OHe⁹⁺ at a bond length of 0.6: bounding the mean inverse distance from the nucleus of charge 2 from both sides by a moment bootstrap

An electron moves around two fixed nuclei on the z axis: A, of charge 8, at z = −0.3, and B, of charge 2, at z = 0.3. Its distances are a from A and b from B. E is the ground-state energy. In atomic units, without the constant Coulomb energy between A and B,
  H = −∇²/2 + V, with V = −8/a − 2/b.
Take it as known from a trial state that E ≤ −35.353. The trial state's other means are not bounds, however. The task is to bound the mean inverse distance from the nucleus of charge 2 in the exact state, without a basis set.

The configurations are |a − b| ≤ 0.6 ≤ a + b. Let c = (a² + b² − 0.36)/(2ab), the cosine of the angle between the directions to A and B. The lowest state is unique and has no nodes, so it is a function of a and b. With Δ = ∇²,
  |∇a|² = 1, |∇b|² = 1, ∇a·∇b = c, Δa = 2/a, Δb = 2/b.
The quantity to bound is the mean of O = 1/b. In the trial state, which comes from a large variational calculation, this mean is about 1.688 (computed).

Let ψ be the lowest state, ⟨X⟩ the mean of X with weight |ψ|², and g = ∇ ln ψ. For any function f, ⟨f(H − E)⟩ = 0, which after integrating by parts reads
  ⟨f|g|²/2 + f(V − E) − Δf/4⟩ = 0.
For any vector field Y, integrating by parts gives
  ⟨Y·g + div Y/2⟩ = 0,
where div(h∇v) = ∇h·∇v + hΔv. Here Y and ∇f must stay bounded near the charges, have no jumps, and grow at most like a power, so that no boundary term is left. The bootstrap keeps a few of these identities, forgets that they come from a wave function, and allows any probability distribution of the configuration and of g that satisfies them. The bound is the most extreme mean of any allowed distribution. An identity that this distribution already satisfies can't improve it alone. One that it violates may not either, if other distributions tie with it. To prove a bound, add the identities with multipliers, so that f and Y become sums. Completing the square in g gives
  ⟨f(V − E) − Δf/4 + div Y/2 − |Y|²/(2f)⟩ ≤ 0, provided that f ≥ 0.
As f ≥ 0, this stays true with E raised to −35.353. Call the function in these brackets U. Then if O + U ≥ C everywhere, ⟨O⟩ ≥ C, and if O − U ≤ C everywhere, ⟨O⟩ ≤ C. “Proved” means that this was verified rigorously for all configurations by Bernstein subdivision. Proved bounds are rounded outwards. Limits are for ε → 0⁺, and a vanishing probability can still add to a mean that is large there. The distributions are rounded, so they meet even the kept identities only to within about 3% of their terms.

Each round scans a list of 27 simple identities for single additions, taking each f with its matching Y. It also looks for groups, by adding all the identities up to some degree and, if they gain, dropping the least useful in turn. It sets aside additions that gain too little, are numerically doubtful, or would bring more than 6 new identities or 14 in all. Of the rest it keeps the one with the largest estimate of ln(old gap/new gap)/(n + 1), even if another has a better bound. Here n is the number of identities added, and the gap is to the trial state's mean of O. Any other additions shown are picked afterwards, and only if their bounds are worse and don't nearly tie. The tests on the distributions also come afterwards, and play no part in the choice.

First the lower bound. Start with (1), (2) and (3):
  (1) f = 1: ⟨|g|²⟩/2 − 8⟨1/a⟩ − 2⟨1/b⟩ − E = 0.
  (2) Y = ∇a: ⟨∇a·g⟩ + ⟨1/a⟩ = 0.
  (3) Y = ∇b: ⟨∇b·g⟩ + ⟨1/b⟩ = 0.
With f = 0.5 and Y = 4∇a, ⟨O⟩ ≥ 1.6765 is proved.
The allowed distribution with the smallest ⟨O⟩ is about this one (computed), which no wave function has:
  probability 0.604 at a = 0.2, b = 0.8 (on the axis, on the side of A), with g = −8∇a
  probability 0.38 at a = 0.1, b = 0.5 (between A and B, on the side of A), with g = −8∇a
  probability 0.016 at a = 0.5, b = 0.1 (between A and B, on the side of B), with g = −8∇a
  probability 1.2ε at a = ε, b = 0.6 + ε (at A), with g = −8∇a

Round 1. Some of the candidate identities, tested on this distribution with E = −35.353:
  (4) f = b²: ⟨b²|g|²⟩/2 − 3/2 − 8⟨b²/a⟩ − 2⟨b⟩ − E⟨b²⟩ = 0.
    Here the left side is 15.4 − 1.5 − 26.5 − 1.3 + 17.0 ≈ 3.1.
  (5) Y = b²∇a: ⟨b²∇a·g⟩ + ⟨b²/a⟩ + ⟨bc⟩ = 0.
    Here the left side is −3.85 + 3.32 + 0.29 ≈ −0.24.
  (6) Y = b²∇b: ⟨b²∇b·g⟩ + 2⟨b⟩ = 0.
    Here the left side is −2.33 + 1.35 ≈ −0.98.
  (7) f = ab: ⟨ab|g|²⟩/2 − ⟨a/b⟩/2 − ⟨b/a⟩/2 − 2⟨a⟩ − 8⟨b⟩ − ⟨c⟩/2 − E⟨ab⟩ = 0.
    Here the left side is 3.73 − 0.15 − 2.52 − 0.33 − 5.40 − 0.10 + 4.12 ≈ −0.65.
  (8) Y = ab∇a: ⟨ab∇a·g⟩ + 3⟨b⟩/2 + ⟨ac⟩/2 = 0.
    Here the left side is −0.93 + 1.01 + 0.04 ≈ 0.12.
  (9) Y = ab∇b: ⟨ab∇b·g⟩ + 3⟨a⟩/2 + ⟨bc⟩/2 = 0.
    Here the left side is −0.615 + 0.250 + 0.146 ≈ −0.219.
  (10) f = b: ⟨b|g|²⟩/2 − ⟨1/b⟩/2 − 2 − 8⟨b/a⟩ − E⟨b⟩ = 0.
    Here the left side is 21.6 − 0.8 − 2.0 − 40.3 + 23.9 ≈ 2.4.
  (11) Y = b∇a: ⟨b∇a·g⟩ + ⟨b/a⟩ + ⟨c⟩/2 = 0.
    Here the left side is −5.40 + 5.04 + 0.10 ≈ −0.26.
  (12) Y = a∇a: ⟨a∇a·g⟩ + 3/2 = 0.
    Here the left side is −1.33 + 1.50 ≈ 0.17.
  (13) Y = b∇b: ⟨b∇b·g⟩ + 3/2 = 0.
    Here the left side is −2.33 + 1.50 ≈ −0.83.
  (14) f = a: ⟨a|g|²⟩/2 − ⟨1/a⟩/2 − 8 − 2⟨a/b⟩ − E⟨a⟩ = 0.
    Here the left side is 5.34 − 4.03 − 8.00 − 0.61 + 5.90 ≈ −1.40.
  (15) Y = a∇b: ⟨a∇b·g⟩ + ⟨a/b⟩ + ⟨c⟩/2 = 0.
    Here the left side is −0.598 + 0.307 + 0.104 ≈ −0.187.
Adding identities to those kept so far would give (computed):
  (4), (5) and (6): no gain (meaning under about 1% of what is left to gain)
  (7), (8) and (9): no gain
  (10), (11), (12) and (13): ⟨O⟩ ≥ 1.6836
  (12), (14) and (15): no gain
Keep (10), (11), (12) and (13). Leaving one of them out would give, for example (computed):
  (10), (11) and (12) alone: ⟨O⟩ ≥ 1.6815
  (10), (11) and (13) alone: ⟨O⟩ ≥ 1.6772
With f = 0.496638 + 0.1785b and Y = (3.93 − 0.008a + 1.5b)∇a + (0.0989 + 0.006b)∇b, ⟨O⟩ ≥ 1.6834 is proved.
The allowed distribution with the smallest ⟨O⟩ is about this one (computed), which no wave function has:
  probability 0.413 at a = 0.115, b = 0.558 (on the side of A), with g = −7.99∇a − 0.17∇b
  probability 0.38 at a = 0.163, b = 0.763 (on the axis, on the side of A), with g = −8.02∇a − 0.16∇b
  probability 0.14 at a = 0.07, b = 0.53 (between A and B, on the side of A), with g = −7.99∇a − 0.17∇b
  probability 0.067 at a = 1, b = 0.4 (on the axis, on the side of B), with g = −7.96∇a − 0.18∇b

Round 2. Some of the candidate identities, tested on this distribution with E = −35.353:
  (14) as above.
    Here the left side is 6.09 − 3.99 − 8.00 − 0.70 + 6.58 ≈ −0.02.
  (15) as above.
    Here the left side is −0.879 + 0.352 + 0.097 ≈ −0.430.
  (7) as above.
    Here the left side is 3.46 − 0.18 − 2.43 − 0.37 − 4.97 − 0.10 + 3.74 ≈ −0.85.
  (8) as above.
    Here the left side is −0.856 + 0.932 + 0.053 ≈ 0.129.
  (16) f = a²: ⟨a²|g|²⟩/2 − 3/2 − 2⟨a²/b⟩ − 8⟨a⟩ − E⟨a²⟩ = 0.
    Here the left side is 2.75 − 1.50 − 0.38 − 1.49 + 2.94 ≈ 2.32.
  (17) Y = a²∇a: ⟨a²∇a·g⟩ + 2⟨a⟩ = 0.
    Here the left side is −0.677 + 0.372 ≈ −0.305.
  (4) as above.
    Here the left side is 13.0 − 1.5 − 24.4 − 1.2 + 14.1 ≈ 0.0.
  (5) as above.
    Here the left side is −3.23 + 3.05 + 0.18 ≈ 0.00.
  (6) as above.
    Here the left side is −1.33 + 1.24 ≈ −0.09.
Adding identities to those kept so far would give (computed):
  (7), (8), (14), (15), (16) and (17): ⟨O⟩ ≥ 1.6857
  (4), (5) and (6): ⟨O⟩ ≥ 1.6843
  (15): ⟨O⟩ ≥ 1.6841
Keep (7), (8), (14), (15), (16) and (17). Leaving one of them out would give, for example (computed):
  (7), (8), (14), (15) and (17) alone: ⟨O⟩ ≥ 1.6850
  (7), (8), (14), (15) and (16) alone: ⟨O⟩ ≥ 1.6850
With f = 0.63335 − 0.08a + 0.16065b − 0.15a² + 0.159ab and Y = (5.0057 − 0.815a + 1.4b − 1.3a² + 1.3ab)∇a + (0.0972 + 0.2a − 0.004b)∇b, ⟨O⟩ ≥ 1.6855 is proved.
One more round was tried, but did not end in a better proved bound.

Now the upper bound. Start with (1), (2) and (3).
With f = 0.2 and Y = 1.6∇a + 1.4∇b, ⟨O⟩ ≤ 15.5 is proved.
The allowed distribution with the largest ⟨O⟩ is about this one (computed), which no wave function has:
  probability 1 at a = 0.2, b = 0.8 (on the axis, on the side of A), with g = −8∇a − 7∇b
  probability 14ε at a = 0.6 + ε, b = ε (at B), with g = −8∇a − 7∇b
  probability 10ε at a = ε, b = 0.6 + ε (at A), with g = −8∇a − 7∇b

Round 1. Some of the candidate identities, tested on this distribution with E = −35.353:
  (4) as above.
    Here the left side is 72.0 − 1.5 − 54.4 − 1.6 + 22.6 ≈ 37.1.
  (5) as above.
    Here the left side is −9.60 + 6.80 + 0.80 ≈ −2.00.
  (6) as above.
    Here the left side is −9.60 + 1.60 ≈ −8.00.
  (14) as above.
    Here the left side is 22.5 − 7.5 − 8.0 − 17.3 + 7.1 ≈ −3.2.
  (12) as above.
    Here the left side is −3.00 + 1.50 ≈ −1.50.
  (15) as above.
    Here the left side is −3.00 + 8.65 + 0.50 ≈ 6.15.
  (18) f = a³: ⟨a³|g|²⟩/2 − 3⟨a⟩ − 2⟨a³/b⟩ − 8⟨a²⟩ − E⟨a³⟩ = 0.
    Here the left side is 0.90 − 0.60 − 6.07 − 0.32 + 0.28 ≈ −5.81.
  (19) Y = a³∇a: ⟨a³∇a·g⟩ + 5⟨a²⟩/2 = 0.
    Here the left side is −0.120 + 0.100 ≈ −0.020.
  (20) Y = a³∇b: ⟨a³∇b·g⟩ + ⟨a³/b⟩ + 3⟨a²c⟩/2 = 0.
    Here the left side is −0.12 + 3.03 + 0.06 ≈ 2.97.
Adding identities to those kept so far would give (computed):
  (4), (5) and (6): ⟨O⟩ ≤ 4.6
  (12), (14) and (15): ⟨O⟩ ≤ 3.1
  (18), (19) and (20): ⟨O⟩ ≤ 2.2
Keep (18), (19) and (20). Leaving one of them out would give, for example (computed):
  (18) and (19) alone: no gain
With f = 0.174 + 0.6a³ and Y = (1.4 − 3a³)∇a + (0.1 + 8a³)∇b, ⟨O⟩ ≤ 2.2 is proved.

Round 2. Adding identities to those kept so far would give (computed):
  (11): ⟨O⟩ ≤ 2.13
  (13): ⟨O⟩ ≤ 2.03
  (12): ⟨O⟩ ≤ 2.15
  (10) and (15): ⟨O⟩ ≤ 1.87
Keep (10) and (15). Leaving one of them out would give, for example (computed):
  (10) alone: ⟨O⟩ ≤ 2.12
  (15) alone: ⟨O⟩ ≤ 2.05
With f = 0.2549 + 0.075b + 0.53a³ and Y = (2.4 − a³)∇a + (0.014 + a + 5.4a³)∇b, ⟨O⟩ ≤ 1.874 is proved.
The allowed distribution with the largest ⟨O⟩ is about this one (computed), which no wave function has:
  probability 0.587 at a = 0.274, b = 0.717 (on the side of A), with g = −7.45∇a − 1.2∇b
  probability 0.31 at a = 0.19, b = 0.41 (between A and B, on the side of A), with g = −8.27∇a − 0.83∇b
  probability 0.096 at a = 0.023, b = 0.623 (on the axis, on the side of A), with g = −7.96∇a − 0.12∇b
  probability 0.005 at a = 0.636, b = 0.036 (on the axis, on the side of B), with g = −5.44∇a − 5.18∇b
  probability 0.002 at a = 1, b = 1 (in the midplane), with g = −1.6∇a − 7.46∇b
  probability 0.00078ε³ at a = 1/ε, b = 1/ε + 0.6 (far away, on the axis, on the side of A), with g = 1.9∇a − 10.2∇b

Round 3. Some of the candidate identities, tested on this distribution with E = −35.353:
  (7) as above.
    Here the left side is 4.68 − 0.23 − 2.40 − 0.45 − 4.88 − 0.07 + 5.05 ≈ 1.70.
  (9) as above.
    Here the left side is −0.490 + 0.341 + 0.090 ≈ −0.059.
  (17) as above.
    Here the left side is −0.480 + 0.454 ≈ −0.026.
  (13) as above.
    Here the left side is −1.89 + 1.50 ≈ −0.39.
  (12) as above.
    Here the left side is −1.82 + 1.50 ≈ −0.32.
  (14) as above.
    Here the left side is 7.38 − 3.98 − 8.00 − 0.92 + 8.03 ≈ 2.51.
Adding identities to those kept so far would give (computed):
  (7), (9) and (17): ⟨O⟩ ≤ 1.787
  (13): ⟨O⟩ ≤ 1.861
  (12): ⟨O⟩ ≤ 1.847
  (12) and (14): ⟨O⟩ ≤ 1.846
Keep (7), (9) and (17). Leaving one of them out would give, for example (computed):
  (7) and (17) alone: ⟨O⟩ ≤ 1.836
  (7) and (9) alone: ⟨O⟩ ≤ 1.831
With f = 0.2948 − 0.08b + 0.1ab + 0.37a³ and Y = (2.02 + 3a² − 5a³)∇a + (0.056 + 0.7a − 1.3ab + 5.9a³)∇b, ⟨O⟩ ≤ 1.792 is proved.
The allowed distribution with the largest ⟨O⟩ is about this one (computed), which no wave function has:
  probability 0.442 at a = 0.278, b = 0.691 (on the side of A), with g = −8.04∇a − 0.48∇b
  probability 0.24 at a = 0.067, b = 0.667 (on the axis, on the side of A), with g = −8.26∇a − 0.19∇b
  probability 0.19 at a = 0.17, b = 0.43 (between A and B, on the side of A), with g = −7.73∇a − 0.4∇b
  probability 0.12 at a = 0.0685, b = 0.5315 (between A and B, on the side of A), with g = −7.94∇a − 0.23∇b
  probability 0.008 at a = 0.8, b = 0.4 (on the side of B), with g = −2.85∇a − 6.65∇b
  probability 0.1ε at a = 0.6 + ε, b = ε (at B), with g = −5.39∇a − 4.67∇b

Round 4. Some of the candidate identities, tested on this distribution with E = −35.353:
  (11) as above.
    Here the left side is −5.00 + 4.90 + 0.08 ≈ −0.02.
  (12) as above.
    Here the left side is −1.50 + 1.50 ≈ 0.00.
  (13) as above.
    Here the left side is −1.68 + 1.50 ≈ −0.18.
  (21) Y = ab²∇b: ⟨ab²∇b·g⟩ + 2⟨ab⟩ + ⟨b²c⟩/2 = 0.
    Here the left side is −0.275 + 0.233 + 0.073 ≈ 0.031.
Adding identities to those kept so far would give (computed):
  (11): ⟨O⟩ ≤ 1.780
  (12): no gain
  (13): ⟨O⟩ ≤ 1.784
  (21): ⟨O⟩ ≤ 1.762
Keep (21). With f = 0.377 − 0.103b + 0.09ab + 0.15a³ and Y = (2.56 + 2.4a² − 5.9a³)∇a + (0.0722 + a − 2.6ab + 5.2a³ + ab²)∇b, ⟨O⟩ ≤ 1.765 is proved.

Together, 1.6855 ≤ ⟨O⟩ ≤ 1.765.